Barta bounds for the 4dδ level of CH⁶⁺ at R = 2.5

An electron in ℝ³ has H = −½Δ − 6/r_A − 1/r_B in atomic units, with A and B fixed 2.5 apart. With ξ = (r_A+r_B)/2.5 and η = (r_B−r_A)/2.5, 4dδ is ρ²e^(2iφ)f(ξ)g(η), in cylindrical ρ and φ, where f has one node and g has no node. We enclose its energy E without any integral.

Bounds are rounded outwards (lower ones down, upper ones up). Gaps come from the printed bounds.

For E = −(8/25)p², 2r_Ar_B(H−E) acts on fg as the sum of
X = −(ξ²−1)∂² − 6ξ∂ + p²(ξ²−1) − 17.5ξ and Y = −(1−η²)∂² + 6η∂ + p²(1−η²) − 12.5η.
X's second eigenvalue α and Y's lowest β grow with p and cancel at 4dδ, so α + β ≥ 0 at some p proves E ≥ −(8/25)p². Barta's inequality, applied between the nodes, keeps them within the ranges of Xf/f and Yg/g for trial functions with the right numbers of nodes. These ratios have poles unless Xf and Yg vanish at the nodes.

From below, take p = 2.073, t = (ξ−1)/(ξ+1) in [0,1), and f = (ξ+1)^(1.23) e^(−2.073ξ)h(t). Then Xf/f has the term (4.146×4.23 − 17.5)ξ ≥ 0.03758, and the rest is −8.7896 − 3.9729t − [t(1−t)²h″ + (3 − 7.832t − 3.46t²)h′]/h. Put h = (t−0.335)exp(∫v dt) with v ≈ 0.0406, which makes Xf vanish at 0.335. That makes the rest
0.0440 − 0.0618t + 0.0625t² − 0.0016t³,
whose turning and end values are 0.0440 at t = 0, 0.0285 at 0.50 and 0.0430 at 1. Adding the ξ term's 0.03758, α ≥ 0.066.
Put g = exp(∫v dη) with v = 2.08. Then Yg/g = 4.2973 − 12.5η − 4.2973η² − (1−η²)(4.3264) + 6η(2.08)
= −0.0291 − 0.02η + 0.0291η²,
whose turning and end values are 0.0200 at η = −1, −0.0325 at 0.34 and −0.0200 at 1. So β ≥ −0.033, α + β ≥ 0.033, and E ≥ −(8/25)(2.073)² ≥ −1.3752. Here and below, coefficients are shown rounded, but each step and value uses the exact ones.

From above, take p = 2.065, and f = (ξ+1)^(1.237) e^(−2.065ξ)h(t). Then Xf/f has the term (4.13×4.237 − 17.5)ξ ≤ −0.00119, and the rest is −8.8198 − 4.0042t − [t(1−t)²h″ + (3 − 7.786t − 3.474t²)h′]/h. Put h = (t−0.3364)exp(∫v dt) with v ≈ 0.0417, which makes Xf vanish at 0.3364. That makes the rest
−0.0269 − 0.0688t + 0.0649t² − 0.0017t³,
whose turning and end values are −0.0269 at t = 0, −0.0454 at 0.54 and −0.0325 at 1. Adding the ξ term's −0.00119, α ≤ −0.028.
Put g = exp(∫v dη) with v = 2.083. Then Yg/g = 4.2642 − 12.5η − 4.2642η² − (1−η²)(4.3389) + 6η(2.083)
= −0.0747 − 0.002η + 0.0747η²,
whose turning and end values are 0.0020 at η = −1, −0.0747 at 0.01 and −0.0020 at 1. So β ≤ 0.002, α + β ≤ −0.026, and E ≤ −(8/25)(2.065)² ≤ −1.3645.

At p = 2.073, α's floor 0.066 becomes −2.94 with the node 0.335 at 0.325 and −1.22 with the node 0.335 at 0.345. At p = 2.073, β's floor −0.033 becomes −12.50 without the coefficient 2.08. Without (ξ+1)^(1.23), Xf/f would fall like −5.062ξ and give no bound.

Tuning p, the nodes and the polynomials in the two exponents, of the listed degrees in t and η, gives these bounds on E. It starts from a fit to the finite-difference results below. The slack is how far the floors lie under α and β at the true p.
degrees | lower | upper | gap/(−E) | slack under α, β | time
1, 0 | −2.53 | −0.75 | 130% | 0.002, 12 | 60 ms
1, 1 | −1.3705 | −1.3666 | 0.28% | 0.002, 0.003 | 50 ms
2, 2 | −1.37018 | −1.36996 | 0.016% | 8×10⁻⁵, 0.0006 | 60 ms
2, 3 | −1.370142 | −1.370100 | 0.0031% | 8×10⁻⁵, 7×10⁻⁵ | 60 ms
3, 4 | −1.3701333 | −1.3701294 | 0.00028% | <10⁻⁶, 2×10⁻⁵ | 70 ms

Finite differences, uncertified, give E ≈ −1.37013 and α = −β ≈ 0.04060, with f vanishing at t ≈ 0.335. At degree 1, the best Yg/g touches its floor at 0.51 (weight 1.00), the weights being the Lagrange multipliers of the search for the highest floor. As a distribution these have ⟨η⟩ = 0.51 and ⟨η²⟩ = 0.26, against the true 0.48 and 0.31.